A particle in a nonomino

· A B · ·
· C D E F
G H · · ·
I · · · ·

A to I are unit squares. Bound the lowest eigenvalue λ of the continuum −∇² in the lettered region, with ψ = 0 on its walls. Is the five-point finite-difference eigenvalue a bound here?

Bounds are rounded outwards (lower ones down, upper ones up). Gaps and percentages come from the printed bounds.

Enlarging the region lowers λ, so the enclosing 5×4 box gives λ ≥ π²(1/25 + 1/16) ≥ 1.011. Rounding it into a disc of the same area 9 also lowers it (Faber–Krahn), so λ ≥ 2.4048²π/9 ≥ 2.018. Along a wall-to-wall chord of length ℓ, the kinetic energy is at least π²/ℓ² per unit probability. Summed over the axis-parallel chords through a point, 1/ℓ² is 1/16 + 1/9 = 25/144 in C; 1/16 + 1/4 = 5/16 in D; 1/9 + 1/4 = 13/36 in A and H; 1/4 + 1/4 = 1/2 in B and G; 1/16 + 1 = 17/16 in E and F; 1/4 + 1 = 5/4 in I. So λ ≥ 25π²/144 ≥ 1.713.

The inscribed 2×2 rectangle ABCD gives λ ≤ π²/2 ≤ 4.935. A better trial state mixes the normalized ground states of three rectangles, each extended by zero: u₁ on ABCD (2×2, level 4.935), u₂ on CDEF (4×1, level 10.49) and u₃ on ACH (1×3, level 10.97). Where they overlap, (∫uᵢuⱼ, ∫∇uᵢ·∇uⱼ) is (0.360, 1.12) for u₁u₂; (0.486, 1.74) for u₁u₃; (0.171, 0.295) for u₂u₃. These are rounded to the safe side, and ψ = 10u₁ + u₂ + u₃ has ∫ψ² ≥ 119.262 and ∫|∇ψ|² ≤ 572.75, so λ ≤ 4.803.

Hersch's method gives each shared edge its own number p, and adds p∫ψ² over that edge to the energy on one side and −p∫ψ² on the other, which changes nothing in total. Each square then separates into intervals with these Robin coefficients at their ends (∞ at walls), and λ is at least the lowest square's level. The table gives each interval's two coefficients and its ground state, with rounded constants and coordinates measured within the square, and adds up the exact levels, each rounded down.

square | x ends: ground state | y ends: ground state | level ≥
A | (∞, −0.2): sin(1.43x) | (−0.2, ∞): sin(1.43(1−y)) | 2.05 + 2.05 = 4.10
B | (0.2, ∞): sin(1.69(1−x)) | (−0.5, ∞): sin(1.17(1−y)) | 2.85 + 1.35 = 4.20
C | (∞, 0.3): sin(1.74x) | (1.1, 0.2): cos(1.02y − 0.82) | 3.03 + 1.03 = 4.06
D | (−0.3, 2.4): sin(0.891(1−x) + 0.36) | (∞, 0.5): sin(1.84y) | 0.79 + 3.37 = 4.16
E | (−2.4, 2.4): exp(−2.4x) | (∞, ∞): sin(πy) | −5.76 + 9.86 = 4.10
F | (−2.4, ∞): sinh(2.36(1−x)) | (∞, ∞): sin(πy) | −5.56 + 9.86 = 4.30
G | (∞, −1.4): sinh(1.14x) | (2.4, ∞): sin(2.36(1−y)) | −1.31 + 5.58 = 4.27
H | (1.4, ∞): sin(2.15(1−x)) | (∞, −1.1): sinh(0.553y) | 4.61 − 0.31 = 4.30
I | (∞, ∞): sin(πx) | (∞, −2.4): sinh(2.36y) | 9.86 − 5.56 = 4.30

Hence λ ≥ 4.06, set by C. Subdividing tightens this. Each row below uses the optimal p on its grid for the lower bound, and Rayleigh–Ritz with piecewise biquadratic functions for the upper one. Graded parts grow as 1:3:5:… from both ends.

parts per side | numbers p | functions | lower | upper | gap/upper | time
1 | 9 | 19 | 4.14 | 4.56 | 9.2% | 6 ms
2 equal | 54 | 109 | 4.30 | 4.50 | 4.4% | 10 ms
4 equal | 252 | 505 | 4.394 | 4.481 | 1.9% | 20 ms
8 equal | 1080 | 2161 | 4.436 | 4.475 | 0.87% | 70 ms
8 graded | 1080 | 2161 | 4.452 | 4.471 | 0.42% | 80 ms
16 graded | 4464 | 8929 | 4.4650 | 4.4703 | 0.12% | 0.4 s

The certificate's 4.06 closes 83% of the gap between Faber–Krahn's 2.018 and the upper bound 4.4703.

On a box, the five-point Laplacian always underestimates λ. On this region it gives, in floating point:

spacing | inner points | eigenvalue | verdict
1/2 | 19 | 4.4536 | too low
1/3 | 55 | 4.5043 | too high
1/4 | 109 | 4.5096 | too high
1/6 | 271 | 4.5032 | too high
1/8 | 505 | 4.4964 | too high
1/12 | 1189 | 4.4878 | too high
1/16 | 2161 | 4.4830 | too high
1/24 | 4969 | 4.4782 | too high

It errs on both sides, so it is no bound of either kind.